Stark shift of 1-pentyne at 20 kV/cm

Treat 1-pentyne (SMILES C#CCCC), with the dihedral C–C–C–C near 180°, as a rigid rotor with principal axes a, b and c, ignoring nuclear spin and any torsion or inversion (whose tunnelling can average away a component of a real dipole). Its calculated dipole (B3LYP/def2-SVPD) is 0.86 D along the a axis and 0.09 D along the b axis. With no angular momentum about the field, a state is a function of the field's direction n = (x, y, z) in the frame (a, b, c). In GHz, with its rounded rotational constants, a coupling of 0.5034 per D·kV/cm and L = −i n×∇ on the unit sphere,

H = 23.7 L_x² + 2.2 L_y² + 2.09 L_z² − 8.66x − 0.91y.

Bound its lowest eigenvalue E, and how well 20 kV/cm orients the dipole. All claims are about this model, not about experiment.

Bounds, including derived ones and any figure marked "at least", are rounded outwards (lower ones down, upper ones up), and the field term's minimum is rounded down. Gaps and percentages come from the printed bounds.

The field term alone gives E ≥ −8.70769. To use the kinetic energy, take Barta's bound E ≥ min Hψ/ψ with ψ = exp(k·n). The linear part of this local energy is (4.29k_x − 8.66)x + (25.79k_y − 0.91)y, when k_z = 0, and the rest is −23.7(n×k)_x² − 2.2(n×k)_y² − 2.09(n×k)_z². Cancelling the linear part, with k ≈ (2.02, 0.0353, 0), proves E ≥ −9.00, worse than before. The better choice k = (1.14, 0.03, 0) has

Hψ/ψ ≈ −3.7694x − 0.1363y − 0.0019x² + 0.143xy − 2.7162y² − 2.8805z².

Add 2.881(x² + y² + z² − 1), which is zero, and complete the squares:

2.879(x + 0.02483y − 0.6546)² + 0.1631(y − 0.131)² + 0.00055z² − 4.1175.

Done in exact fractions, this gives E ≥ −4.118.

From above, k = (1.35, 0.03, 0) has |⟨n⟩| = coth 2|k| − 1/(2|k|) = 0.638783, with |k| = 1.35033, and energy (0.638783/1.35033)(2.145·1.35² + 12.895·0.03² − 8.66·1.35 − 0.91·0.03). Hence E ≤ −3.688.

For a convergent ladder, keep the spherical harmonics up to J, and within the rest replace the field term by its minimum, about −8.70769. That lowers H and leaves only shell J + 1 coupled; higher shells lie above 2.09(J + 2)(J + 3) − 8.70769. At J = 0 the coupled levels solve E = −8.66²/[3(−4.418 − E)] − 0.91²/[3(17.082 − E)], the rest of shell 1 lies at 17.192, and the bound is the least of all these.

J | lower | Ritz (upper) | gap/|E| | time
0 | −7.7 | 0 | 207% | 7 ms
1 | −4.16 | −3.30 | 23% | 5 ms
2 | −3.723 | −3.697 | 0.70% | 5 ms
3 | −3.71536 | −3.71504 | 0.0086% | 7 ms
4 | −3.7152945 | −3.7152926 | 5.1×10⁻⁵% | 8 ms
5 | −3.7152942 | −3.7152941 | 2.7×10⁻⁶% | 9 ms

So the exponentials miss E by 11% from below and 0.73% from above, and the ladder passes them at J = 2 and J = 2. Second-order perturbation theory, −(8.66²/4.29 + 0.91²/25.79)/3 = −5.84, is too low by at least 2.1. Harmonic libration about the field, with quanta 6.033 and 6.512, gives half their sum less 8.70769, or −2.435, too high by at least 1.2. Taken alone, the dipole along a gives [−3.7082, −3.7081] and the dipole along b gives [−0.010702, −0.010701]; their sum is too low by at least 0.0035.

E is concave in the field, and its slope against the relative field is −√(8.66² + 0.91²)⟨cos⟩, for the angle between dipole and field. At 19.8 and 20.2 kV/cm it is at least −3.65972 and −3.77105, against at most −3.71529 midway. So (−3.65972 + 3.71529)/0.01 ≤ √(8.66² + 0.91²)⟨cos⟩ ≤ (−3.71529 + 3.77105)/0.01, and for 1-pentyne ⟨cos⟩ lies in [0.6381, 0.6404]. The last Ritz state has ⟨n⟩ = (0.641, 0.016, 0), uncertified, for a dipole along (0.995, 0.105, 0). The next eigenvalue of this H, 4.29 above E without a field, lies in [5.577871, 5.577872] by the last row's matrices, which is 9.29316 to 9.29317 above it.

Gaps and ratios use the printed bounds unless stated. Intermediate decimals and uncertified values are each rounded from full precision. The comparisons with E use the table's best bounds, which are tighter than the worked exponentials'.